Temple's bound with a proved gap for a C₇H₅ radical with one triangle and one pentagon in the Hubbard model

The molecule is C₇H₅, with the SMILES [CH2]C1=C2C=CC=C21. Its seven carbons, numbered in that order, have one π orbital each, and the eight bonds are 1–2–…–7, 2–7 and 3–7. The Hamiltonian is H = −t Σ hᵢⱼ + U Σ nᵢ↑nᵢ↓, where hᵢⱼ = Σσ (c†ᵢσ cⱼσ + h.c.) hops along a bond. Here t = 1 and U = 1, so energies are in units of t.

With seven π electrons and total spin 1/2, this finite lattice model has 784 multiplets, with energies E₀ ≤ E₁ ≤ …. We bound E₀ from both sides, using only products of the Hamiltonian with vectors.

Bounds are rounded outwards: lower ones (including Temple's ρ) down, and upper ones (the mean energies) up. Differences and percentages come from the printed numbers.

Temple's inequality says that a state with mean energy m and variance σ² gives E₀ ≥ m − σ²/(ρ − m), provided that m < ρ ≤ E₁. It follows from ⟨(H − E₀)(H − ρ)⟩ ≥ 0. A Ritz value for E₁ is an upper bound, so it can't serve as ρ. But the repulsion is positive, so no level Eⱼ falls as U grows, and at U = 0 all are known. The Hückel levels are −2.5206, −1.2845, −0.6180, −0.2718, 1.2312, 1.6180 and 1.8458. Listing their occupations from the lowest up, the free doublets begin:

level | occupations | energy
E₀ | 2221 | −9.1180
E₁ | 2212 | −8.7718
E₂ | 2122 | −8.1053
E₃ | 22201 | −7.6150
E₄–E₅ | 22111 | −7.2688
E₆ | 222001 | −7.2282
E₇ | 2220001 | −7.0004

The free E₁ gives ρ = −8.772, but at U = 1 the best trial state has m = −7.539098, which is above it. So start from E₇ ≥ −7.001 and raise U in steps, with the start and the steps planned from the numerical low spectrum up to the final U. Eⱼ ≥ x means that at most j levels lie below x, so finding i of them in a window under x leaves at most j − i below the window, there and at all larger U. Residuals verify each value to 10⁻⁴ (0.01 s in all, without the planning).

U | known | eigenvalues found below that | conclusion
0.1 | E₇ ≥ −7.001 | −7.0404, −7.0874, −7.1122 | E₄ ≥ −7.113
0.25 | E₄ ≥ −7.113 | −7.1665 | E₃ ≥ −7.167
0.55 | E₃ ≥ −7.167 | −7.1873 | E₂ ≥ −7.188
0.95 | E₂ ≥ −7.188 | −7.2294 | E₁ ≥ −7.230

So ρ = −7.230 is valid at U = 1, whereas such a chain from E₃ or E₄ is estimated to end near −7.69 or −7.46. The trial states are Lanczos vectors grown from the free ground doublet, which has Σ⟨nᵢ↑nᵢ↓⟩ = 0.1043 + 0.1831 + 2×0.2145 + 2×0.3650 + 0.2425 = 1.6889, and so m ≈ −9.1180 + 1×1.6889. The tridiagonal matrix begins with −7.43, −1.81, −1.18, 1.10, 1.44 on its diagonal and 0.73, 1.97, 3.25, 3.98 beside it. Lehmann's bound is Temple's for the vector of the same Krylov space that makes it highest. Widths are shares of the 0.110 that m gains in all.

Lanczos steps | m ≥ E₀ | σ² | ρ − m | Temple | width | Lehmann | width
0 | −7.429 | 0.539 | 0.199 | −10.14 | 2465% | −10.14 | 2465%
1 | −7.523 | 0.0631 | 0.293 | −7.74 | 197% | −7.72 | 179%
2 | −7.534 | 0.0205 | 0.304 | −7.602 | 62% | −7.584 | 45%
3 | −7.5376 | 0.00700 | 0.3076 | −7.561 | 21% | −7.553 | 14%
4 | −7.5387 | 0.00202 | 0.3087 | −7.5453 | 6.0% | −7.5432 | 4.1%
6 | −7.53904 | 0.000219 | 0.30904 | −7.53975 | 0.65% | −7.53952 | 0.44%
8 | −7.539091 | 0.000035 | 0.309091 | −7.53921 | 0.11% | −7.539161 | 0.064%
10 | −7.539098 | 0.0000063 | 0.309098 | −7.539119 | 0.019% | −7.539109 | 0.010%

Taking E₀ ≈ −7.539098, after one step the upper bound is off by 0.016 and Temple's by 0.20. The inequality allows the admixed states to sit at ρ, 0.309 above E₀, while their typical excitation energy σ²/(m − E₀) is 0.0631/0.016 ≈ 3.9. The numerical E₁ ≈ −7.155 in place of ρ would narrow Temple's last bracket by a factor of 1.24. Temple's last bound is −7.539119, and Lehmann's best gives −7.539109 ≤ E₀ ≤ −7.539098. This doublet is nondegenerate, with the next at least 0.309098 higher.